Bounds without integrals for a Coulomb-plus-quadratic potential in three dimensions

(a) A particle in three dimensions has H = −∇² + V with V = r²/4 − 10/r (ħ²/2m = 1). E₀ is its lowest energy with angular momentum ℓ = 2. Enclose E₀ between the extremes of local energies.
(b) As in (a), with V = r²/2 − 10/r.
(c) As in (a), with V = r² − 10/r.

Bounds are rounded outwards (lower ones down, upper ones up). Gaps and percentages come from the rounded numbers as printed.

(a) Writing ψ = r²Yf(r), with Y a spherical harmonic, makes f a radial function in 7 dimensions, with ∇²f = f″ + 6f′/r and weight r⁶.

The positive function φ = exp(−∫W dr) has the local energy U = Hφ/φ = V + div W − W², where div W = W′ + 6W/r. Barta's inequality gives E₀ ≥ inf U. If φ has finite energy, its energy is an average of U, so E₀ ≤ sup U too.

With W = a, U = r²/4 − a² + (6a − 10)/r, and inf U is largest near a = 1.96. For W = 2,
  div W = 12/r and W² = 4
  U = r²/4 − 4 + 2/r
  r(U + 17/8) = r³/4 − 15r/8 + 2 = (r − 3/2)²(r/4 + 15/32) + (9/32)(r − 11/6)² ≥ 0
so E₀ ≥ −17/8 = −2.125.

With W = br + a, U = (1/4 − b²)r² − 2abr + 7b − a² + (6a − 10)/r, and inf U is largest near a = 1.67 and b = 0.212. For W = r/5 + 5/3,
  div W = 7/5 + 10/r and W² = r²/25 + 2r/3 + 25/9
  U = 21r²/100 − 2r/3 − 62/45
  U + 86/45 = 21r²/100 − 2r/3 + 8/15 = (5/24)(r − 8/5)² + r²/600 ≥ 0
so E₀ ≥ −86/45 > −1.912.

The same form can make sup U small instead. For W = r/2 + 5/4,
  div W = 7/2 + 15/(2r) and W² = r²/4 + 5r/4 + 25/16
  U = −5r/4 + 31/16 − 5/(2r)
  r(−25/16 − U) = 5r²/4 − 7r/2 + 5/2 = (5/4)(r − 7/5)² + 1/20 ≥ 0
so E₀ ≤ −25/16 < −1.562. Here φ = e^(−r²/4 − 5r/4) decays.

So −1.912 ≤ E₀ ≤ −1.562, a gap of 8.4% of the kinetic energy (4.17). Numerically (uncertified) E₀ ≈ −1.8344. On the same scale the lower bounds −2.125 and −1.912 miss it by 7.0% and 1.9%, and the upper by 6.5%.

(b) With W = a, U = r²/2 − a² + (6a − 10)/r, and inf U is largest near a = 2.13. For W = 2,
  div W = 12/r and W² = 4
  U = r²/2 − 4 + 2/r
  r(U + 13/8) = r³/2 − 19r/8 + 2 = (r − 5/4)²(r/2 + 39/32) + (1/32)(r − 7/4)² ≥ 0
so E₀ ≥ −13/8 > −1.63.

With W = br + a, U = (1/2 − b²)r² − 2abr + 7b − a² + (6a − 10)/r, and inf U is largest near a = 1.67 and b = 0.354. For W = r/3 + 5/3,
  div W = 7/3 + 10/r and W² = r²/9 + 10r/9 + 25/9
  U = 7r²/18 − 10r/9 − 4/9
  U + 26/21 = 7r²/18 − 10r/9 + 50/63 = (7/18)(r − 10/7)² ≥ 0
so E₀ ≥ −26/21 > −1.24.

The same form can make sup U small instead. For W = 3r/4 + 9/8,
  div W = 21/4 + 27/(4r) and W² = 9r²/16 + 27r/16 + 81/64
  U = −r²/16 − 27r/16 + 255/64 − 13/(4r)
  r(−4/5 − U) = r³/16 + 27r²/16 − 1531r/320 + 13/4 = (r − 3/2)²(r/16 + 191/520) + (98/65)(r − 71/56)² ≥ 0
so E₀ ≤ −4/5 = −0.8. Here φ = e^(−3r²/8 − 9r/8) decays.

So −1.24 ≤ E₀ ≤ −0.80, a gap of 8.8% of the kinetic energy (4.99). Numerically (uncertified) E₀ ≈ −1.131. On the same scale the lower bounds −1.63 and −1.24 miss it by 10% and 2.2%, and the upper by 6.6%.

(c) With W = a, U = r² − a² + (6a − 10)/r, and inf U is largest near a = 2.36. For W = 5/2,
  div W = 15/r and W² = 25/4
  U = r² − 25/4 + 5/r
  r(U + 3/4) = r³ − 11r/2 + 5 = (r − 4/3)²(r + 119/48) + (3/16)(r − 16/9)² ≥ 0
so E₀ ≥ −3/4 = −0.75.

With W = br + a, U = (1 − b²)r² − 2abr + 7b − a² + (6a − 10)/r, and inf U is largest near a = 1.67 and b = 0.572. For W = 3r/5 + 5/3,
  div W = 21/5 + 10/r and W² = 9r²/25 + 2r + 25/9
  U = 16r²/25 − 2r + 64/45
  U + 101/720 = 16r²/25 − 2r + 25/16 = (16/25)(r − 25/16)² ≥ 0
so E₀ ≥ −101/720 > −0.15.

The same form can make sup U small instead. For W = r + 1,
  div W = 7 + 6/r and W² = r² + 2r + 1
  U = −2r + 6 − 4/r
  r(3/8 − U) = 2r² − 45r/8 + 4 = 2(r − 45/32)² + 23/512 ≥ 0
so E₀ ≤ 3/8 < 0.38. Here φ = e^(−r²/2 − r) decays.

So −0.15 ≤ E₀ ≤ 0.38, a gap of 8.6% of the kinetic energy (6.16). Numerically (uncertified) E₀ ≈ 0.009. On the same scale the lower bounds −0.75 and −0.15 miss it by 12% and 2.6%, and the upper by 6.0%.